The ⁷P terms of h¹⁴ with a reversed quadrupole force: a test of Hund's first rule by pair counting

14 electrons occupy the 22 states of one l = 5 shell, without spin–orbit coupling. With n_λ the number of pairs of orbital angular momentum λ,
H = 100 n₀ − 84 n₁ − 49 n₂ − 72 n₃ − 14 n₄ − 6 n₅ + 49 n₆ + 41 n₇ + 59 n₈ − 18 n₉ − 39 n₁₀,
scaled and rounded from Coulomb repulsion on a sphere's surface, with the monopole part dropped and the quadrupole part reversed. Bound E, the lowest of the eight ⁷P terms, and compare it with the term that Hund's rules pick.

Bounds are rounded outwards (lower ones down, upper ones up), the certificate's collected terms down, and the distance to Hund's term down. Gaps and percentages come from the printed numbers.

Hund's term ⁹Q occurs once and contains the determinant with m = 5, …, −5 up and m = 5, 4, 3 down. That has n₀ = 3/11, n₁ = 42/11, n₂ = 15/11, n₃ = 98/11, n₄ = 27/11, n₅ = 14, n₆ = 39/11, n₇ ≈ 19.80, n₈ = 51/11, n₉ ≈ 26.48 and n₁₀ = 63/11, so, from the unrounded numbers, E(⁹Q) ≈ −561.08.

Minimizing ⟨H⟩ over mean n_λ ≥ 0, under conditions that every state obeys, bounds E from below. Of the 91 pairs, spin 3 makes Y = n₁ + n₃ + n₅ + n₇ + n₉ = S(S + 1)/2 + 3·14·12/8 = 69 triplets. L = 1 fixes X = 2 n₁ + 6 n₂ + 12 n₃ + 20 n₄ + 30 n₅ + 42 n₆ + 56 n₇ + 72 n₈ + 90 n₉ + 110 n₁₀ at 2 + 14·12·30 = 5042. So E ≥ −4791.0, at n₁ = 897/22, n₉ = 621/22 and n₁₀ = 22. The squares of the charge and spin multipoles of rank k ≤ 10 can't be negative: G_k = 14 + 2 Σ R_k n_λ ≥ 0 and G′_k = 42 + 2 (Σ_(λ odd) − 3 Σ_(λ even)) R_k n_λ ≥ 0, with the 6j symbol R_k = 11(−1)^λ{5 5 λ; 5 5 k}. The eight holes form pairs too. In a channel of w = 2λ + 1 (singlet) or 3(2λ + 1) (triplet) states, reordering the operators counts h_λ = n_λ + w(1 − 2·14/22) ≥ 0 of them, so n₀ ≥ 3/11, n₁ ≥ 27/11, n₂ ≥ 15/11, n₃ ≥ 63/11, n₄ ≥ 27/11, n₅ ≥ 9, n₆ ≥ 39/11, n₇ ≥ 135/11, n₈ ≥ 51/11, n₉ ≥ 171/11 and n₁₀ ≥ 63/11. With v particles unpaired (the seniority), the quasi-spin Casimir gives n₀ = (14 − v)(10 − v)/44. The levels divide into 2 with v = 6 and 6 with v = 8, so n₀ ≤ 8/11.

Each step imposes the violated condition that raises the bound most. Only the closest runners-up are named, and bounds come from the unrounded minima.
1. Imposing n₇ ≥ 135/11 gives E ≥ −3754.0, at n₁ ≈ 36.03, n₇ = 135/11, n₉ ≈ 20.70 and n₁₀ = 22. In its place, G₁₀ (which was −54) would give −4085.9, G′₃ (which was −93) would give −4114.9 and n₈ ≥ 51/11 would give −4204.5.
2. Imposing n₈ ≥ 51/11 gives E ≥ −3167.5, at n₁ ≈ 34.03, n₇ = 135/11, n₈ = 51/11, n₉ ≈ 22.70 and n₁₀ = 191/11. In its place, G′₁ (which was −119) would give −3172.4, G₁₀ (which was −46) would give −3177.7 and n₅ ≥ 9 would give −3241.0.
3. G₁₀ = 14 + (352716 n₀ − 293930 n₁ + 203490 n₂ − 116280 n₃ + 54264 n₄ − 20349 n₅ + 5985 n₆ − 1330 n₇ + 210 n₈ − 21 n₉ + n₁₀)/176358 is −42.8 there. Imposing G₁₀ ≥ 0 gives E ≥ −2647.0, at n₂ ≈ 5.61, n₃ ≈ 30.91, n₇ = 135/11, n₈ = 51/11, n₉ ≈ 25.81 and n₁₀ ≈ 11.75. In its place, n₅ ≥ 9 would give −2654.5.
4. G₆ = 14 + (13260 n₀ + 3978 n₁ − 5066 n₂ − 5032 n₃ + 2040 n₄ + 5015 n₅ − 1271 n₆ − 4878 n₇ + 4614 n₈ − 1665 n₉ + 225 n₁₀)/6630 is −25.6 there. Imposing G₆ ≥ 0 gives E ≥ −2193.9, at n₁ ≈ 17.48, n₂ ≈ 13.31, n₅ ≈ 1.20, n₇ = 135/11, n₈ = 51/11, n₉ ≈ 38.05 and n₁₀ ≈ 4.05. In its place, n₆ ≥ 39/11 would give −2233.9.
5. Imposing n₆ ≥ 39/11 gives E ≥ −1788.6, at n₁ ≈ 16.39, n₂ ≈ 11.68, n₅ ≈ 1.62, n₆ = 39/11, n₇ = 135/11, n₈ = 51/11, n₉ ≈ 38.72 and n₁₀ ≈ 2.14. In its place, G₃ (which was −59) would give −1970.4.
6. G₃ = 14 − (2730 n₀ + 2184 n₁ + 1232 n₂ + 129 n₃ − 805 n₄ − 1260 n₅ − 1036 n₆ − 168 n₇ + 924 n₈ + 1260 n₉ − 900 n₁₀)/1365 is −54.5 there. Imposing G₃ ≥ 0 gives E ≥ −1581.9, at n₁ ≈ 4.22, n₂ ≈ 3.89, n₃ ≈ 15.09, n₅ ≈ 13.34, n₆ = 39/11, n₇ = 135/11, n₈ = 51/11, n₉ ≈ 24.08 and n₁₀ ≈ 9.93. In its place, G′₁₀ (which was −26) would give −1636.7.
7. G₉ = 14 − (16796 n₀ − 8398 n₁ − 1938 n₂ + 7752 n₃ − 7752 n₄ + 4845 n₅ − 2109 n₆ + 646 n₇ − 134 n₈ + 17 n₉ − n₁₀)/8398 is −2.53 there. Imposing G₉ ≥ 0 gives E ≥ −1490.1, at n₁ ≈ 3.72, n₂ ≈ 2.37, n₃ ≈ 15.35, n₄ ≈ 3.00, n₅ ≈ 11.87, n₆ = 39/11, n₇ = 135/11, n₈ = 51/11, n₉ ≈ 25.79 and n₁₀ ≈ 8.44. In its place, n₄ ≥ 27/11 would give −1506.9.
8. Imposing n₀ ≥ 3/11 gives E ≥ −1428.7, at n₀ = 3/11, n₁ ≈ 3.26, n₂ ≈ 1.18, n₃ ≈ 16.16, n₄ ≈ 4.52, n₅ ≈ 10.78, n₆ = 39/11, n₇ = 135/11, n₈ = 51/11, n₉ ≈ 26.54 and n₁₀ ≈ 7.84. In its place, G₄ (which was −6.8) would give −1488.2.
9. G₄ = 14 + (234 n₀ + 156 n₁ + 36 n₂ − 69 n₃ − 107 n₄ − 60 n₅ + 36 n₆ + 96 n₇ + 36 n₈ − 108 n₉ + 36 n₁₀)/117 is −9.4 there. Imposing G₄ ≥ 0 gives E ≥ −1426.0, at n₀ = 3/11, n₁ ≈ 5.194, n₂ ≈ 3.287, n₃ ≈ 12.479, n₄ ≈ 0.7186, n₅ ≈ 14.774, n₆ = 39/11, n₇ = 135/11, n₈ = 51/11, n₉ ≈ 24.280 and n₁₀ ≈ 9.540. In its place, n₂ ≥ 15/11 would give −1428.5.
10. Imposing n₄ ≥ 27/11 gives E ≥ −1286.5, at n₀ = 3/11, n₁ ≈ 4.42, n₂ ≈ 2.29, n₃ ≈ 14.05, n₄ = 27/11, n₅ ≈ 11.47, n₆ = 39/11, n₇ ≈ 14.97, n₈ = 51/11, n₉ ≈ 24.09 and n₁₀ ≈ 8.80. In its place, G′₁ (which was −4.8) would give −1369.6.
Now all 31 hold. For a certificate, subtract the conditions with rounded multipliers, collect terms, and give all 91 pairs the lowest coefficient:
H ≥ H − 133.5 h₈ − 58.624 G₁₀ − 4.7254 G₆ − 118.24 h₆ − 15.292 G₃ − 45.755 h₀ − 35.599 G₄ − 93.501 h₄ − 99.979 (Y − 69) − 0.48065 (X − 5042)
≥ 9002.772 − 113.068 n₀ − 113.068 n₁ − 113.068 n₂ − 113.068 n₃ − 113.069 n₄ − 113.069 n₅ − 113.071 n₆ − 113.069 n₇ − 113.068 n₈ − 113.068 n₉ − 113.069 n₁₀
≥ 9002.772 − 91·113.071 ≥ −1286.7. The unrounded certificate, which isn't printed, proves the stronger −1286.5.

The best ⁷P vector in 224 determinants, with n_λ ≈ 0.35, 4.44, 1.73, 9.67, 3.56, 14.00, 4.04, 17.57, 5.04, 23.31, 7.28, gives E ≤ −740.7. Its excess of 546.0 over −1286.7 comes from the certificate's terms (multiplier times value in the unrounded state), led by 58.624·2.41 for G₁₀ (26%), 35.599·2.96 for G₄ (19%), 93.501·1.10 for h₄ (19%), 15.292·3.82 for G₃ (11%) and 118.24·0.491 for h₆ (11%). The linear program (10 ms) leaves a gap of 304% of 179.6, that vector's distance to ⁹Q. For O cubic in the fermion operators, O†O + OO† ≥ 0 has no three-body part. These T1 and T2 conditions (0.2 s) raise the bound to −1049.3 (gap 172%).
So −488.3 ≤ E − E(⁹Q) ≤ −179.6, with the lower bound from the run with T1 and T2, whose own certificate isn't printed. The trial state proves that ⁹Q isn't the ground term.

Lower and upper bounds on the lowest term of each of these types, measured from ⁹Q:
term | how many | linear program | + T1, T2 | at most
⁷S | 1 | −726.4 | −485.2 | 76.8
⁷P | 8 | −725.5 | −488.3 | −179.6
⁷D | 10 | −723.5 | −488.4 | −169.4
⁷F | 16 | −720.7 | −485.7 | −228.6
⁷G | 16 | −716.8 | −481.1 | −191.6
⁷H | 20 | −712.0 | −475.1 | −241.4
⁷I | 19 | −706.2 | −467.7 | −178.9
⁷K | 21 | −699.5 | −454.7 | −228.1
⁷L | 18 | −691.8 | −438.3 | −169.6